A one-dimensional cluster ABCD with contact forces

The real line holds one particle A of mass 4, one particle B of mass 1, one particle C of mass 9 and one particle D of mass 1. H = Σpᵢ²/2mᵢ + Σgᵢⱼδ(xᵢ − xⱼ) over six pairs (ħ = 1), where g(AB) = −4, g(AC) = 0, g(AD) = −1, g(BC) = −2, g(BD) = −1 and g(CD) = −2. Is ABCD stable, and where is the bottom E of its spectrum?

Decimal bounds, including those on the margin of stability, are rounded outwards (lower ones down, upper ones up). Percentages come from the printed bounds.

A pair of reduced mass μ has the cusp exp(−κ|x|), with κ = −μg: κ(AB) = 4 × 4/5 = 16/5, κ(AC) = 0 × 36/13 = 0, κ(AD) = 1 × 4/5 = 4/5, κ(BC) = 2 × 9/10 = 9/5, κ(BD) = 1 × 1/2 = 1/2 and κ(CD) = 2 × 9/10 = 9/5. So AB is bound at −½ × 16/5 × 4 = −32/5, AD is bound at −½ × 4/5 × 1 = −2/5, BC is bound at −½ × 9/5 × 2 = −9/5, BD is bound at −½ × 1/2 × 1 = −1/4 and CD is bound at −½ × 9/5 × 2 = −9/5.

Hall–Post: the internal kinetic energy is the sum of the pairs' relative ones with weights (mᵢ + mⱼ)/15, and each weight divides that pair's energy. That gives E ≥ −(32/5)/(1/3) − (2/5)/(1/3) − (9/5)/(2/3) − (1/4)/(2/15) − (9/5)/(2/3) = −1107/40 = −27.6750.

Barta: E is at least the least Hψ/ψ of any positive ψ. The product ψ of the six cusps cancels every δ, and decays in each gap at the rate a = Σκ of the pairs spanning it. With vᵢ = −∂ᵢ ln ψ/mᵢ, the twelve orderings up to reflection have
ordering | a | v | Hψ/ψ = −Σ½mv² | probability, rounded to sum to 1
ABCD | 4, 31/10, 31/10 | −1, 9/10, 0, 31/10 | −721/100 | 0.1563
ABDC | 4, 31/10, 18/5 | −1, 9/10, −1/2, 2/5 | −13/4 | 0.1345
ACBD | 4, 38/5, 31/10 | −1, −2/5, 9/2, 31/10 | −353/20 | 0.0637
ACDB | 4, 38/5, 11/2 | −1, −2/5, 21/10, 11/2 | −401/20 | 0.0359
ADBC | 4, 11/2, 18/5 | −1, −3/2, 19/10, 2/5 | −113/20 | 0.0758
ADCB | 4, 11/2, 11/2 | −1, −3/2, 0, 11/2 | −73/4 | 0.0496
BACD | 11/2, 31/10, 31/10 | −11/2, 3/5, 0, 31/10 | −413/20 | 0.1136
BADC | 11/2, 31/10, 18/5 | −11/2, 3/5, −1/2, 2/5 | −1669/100 | 0.0979
BCAD | 11/2, 11/2, 31/10 | −11/2, 0, 3/5, 31/10 | −413/20 | 0.0641
BDAC | 11/2, 38/5, 18/5 | −11/2, −21/10, 1, 2/5 | −401/20 | 0.0399
CABD | 18/5, 38/5, 31/10 | −2/5, −1, 9/2, 31/10 | −353/20 | 0.0708
CBAD | 18/5, 11/2, 31/10 | −2/5, −19/10, 3/5, 31/10 | −161/20 | 0.0979
The least value, in BACD and BCAD, proves E ≥ −413/20 = −20.6500. The probabilities go as 1/Πa, and averaging with their unrounded values gives E ≤ −52511/4076 ≤ −12.8829.

The v need not be a gradient. Squaring ∂ᵢ + mᵢvᵢ proves E ≥ −max Σ½mv² whenever the separation speeds of two neighbours, before and after their exchange, add up to at least −2g: 8 for AB, 0 for AC, 2 for AD, 4 for BC, 2 for BD and 4 for CD. The optimum rounds to this, with v reversed and negated in mirror images.
ordering | v | Σ½mv²
ABCD | −2.03, 0.86, 0.44, 3.29 | 14.89485
ABDC | −2.28, 0.92, −0.21, 0.94 | 14.81825
ACBD | −0.87, −0.4, 4.02, 3.04 | 14.9348
ACDB | −0.8, −0.38, 1.79, 4.77 | 14.9083
ADBC | −2, −1.95, 1.18, 0.98 | 14.91925
ADCB | −1.31, −1.57, 0.26, 4.46 | 14.91465
BACD | −4.7, 0.41, 0.05, 2.64 | 14.87725
BADC | −4.97, −0.17, −0.7, 0.71 | 14.9217
BCAD | −4.69, 0.05, 0.41, 2.67 | 14.90995
BDAC | −4.8, −1.74, 0.79, 0.37 | 14.89805
CABD | −0.4, −0.87, 4.05, 2.99 | 14.9051
CBAD | −0.86, −1.6, 1.48, 3.43 | 14.87145
In BACD, for instance, BA has 5.11 + 2.89 = 8 with ABCD, AC has −0.36 + 0.36 = 0 with BCAD and CD has 2.59 + 1.41 = 4 with BADC. Hence E ≥ −14.9348.

For an upper bound, let the rate in a gap depend freely on the two groups that it separates: a = 5.7 for A–BCD, 4.9 for B–ACD, 5.4 for C–ABD, 3 for D–ABC, 4.8 for AB–CD, 7.2 for AC–BD and 7 for AD–BC.
ordering | probability | v | Σ½mv² | contacts Σga
ABCD | 0.1266 | −1.425, 0.9, 0.2, 3 | 9.146 | −22.8 − 9.6 − 6 = −38.4
ABDC | 0.0704 | −1.425, 0.9, −0.6, 0.6 | 6.266 | −22.8 − 4.8 − 10.8 = −38.4
ACBD | 0.0844 | −1.425, −1/6, 4.2, 3 | 17.51 | −14.4 − 3 = −17.4
ACDB | 0.0517 | −1.425, −1/6, 2.3, 4.9 | 18.84 | −14.4 − 4.9 = −19.3
ADBC | 0.0482 | −1.425, −1.3, 1.6, 0.6 | 7.806 | −5.7 − 7 − 10.8 = −23.5
ADCB | 0.0532 | −1.425, −1.3, 7/30, 4.9 | 17.16 | −5.7 − 14 − 9.8 = −29.5
BACD | 0.1473 | −4.9, 0.025, 0.2, 3 | 16.69 | −19.6 − 6 = −25.6
BADC | 0.0818 | −4.9, 0.025, −0.6, 0.6 | 13.81 | −19.6 − 4.8 − 10.8 = −35.2
BCAD | 0.1010 | −4.9, −7/30, 1, 3 | 18.75 | −9.8 − 3 = −12.8
BDAC | 0.0546 | −4.9, −2.3, 0.45, 0.6 | 16.68 | −4.9 − 7.2 = −12.1
CABD | 0.0891 | −0.6, −0.45, 4.2, 3 | 15.35 | −28.8 − 3 = −31.8
CBAD | 0.0917 | −0.6, −1.6, 1, 3 | 9.400 | −10.8 − 28 − 3 = −41.8
The unrounded entries give E ≤ −14.0430, and sums of 3, 8 and 24 such functions give −14.2152, −14.2799 and −14.2953 (0.89 s).

Against E ≤ −14.2953, relative gaps are 94% for Hall–Post, 44% for Barta and 4.2% for the unrounded v, whose bound is −14.8991 (30 ms). Uncertified, the optimum's multipliers (and the trial state) give probability 0.171 (0.151) to BACD, 0.099 (0.121) to ABCD and 0.123 (0.107) to BCAD, the trial state's three likeliest orderings, while ⟨δ⟩ is 3.71 (3.59) for AB, 2.18 (2.76) for AC, 1.97 (1.98) for AD, 3.16 (2.84) for BC, 1.85 (1.77) for BD and 2.41 (2.41) for CD.

The same bound on the fragments gives thresholds of at least −10.1435 for D + ABC, −41/5 for AB + CD, at least −7.7392 for C + ABD, at least −4.6999 for A + BCD, at least −2.6716 for B + ACD, −11/5 for AD + BC and −1/4 for AC + BD. So ABCD is stable, by at least 4.1518, or about 29% of |E|.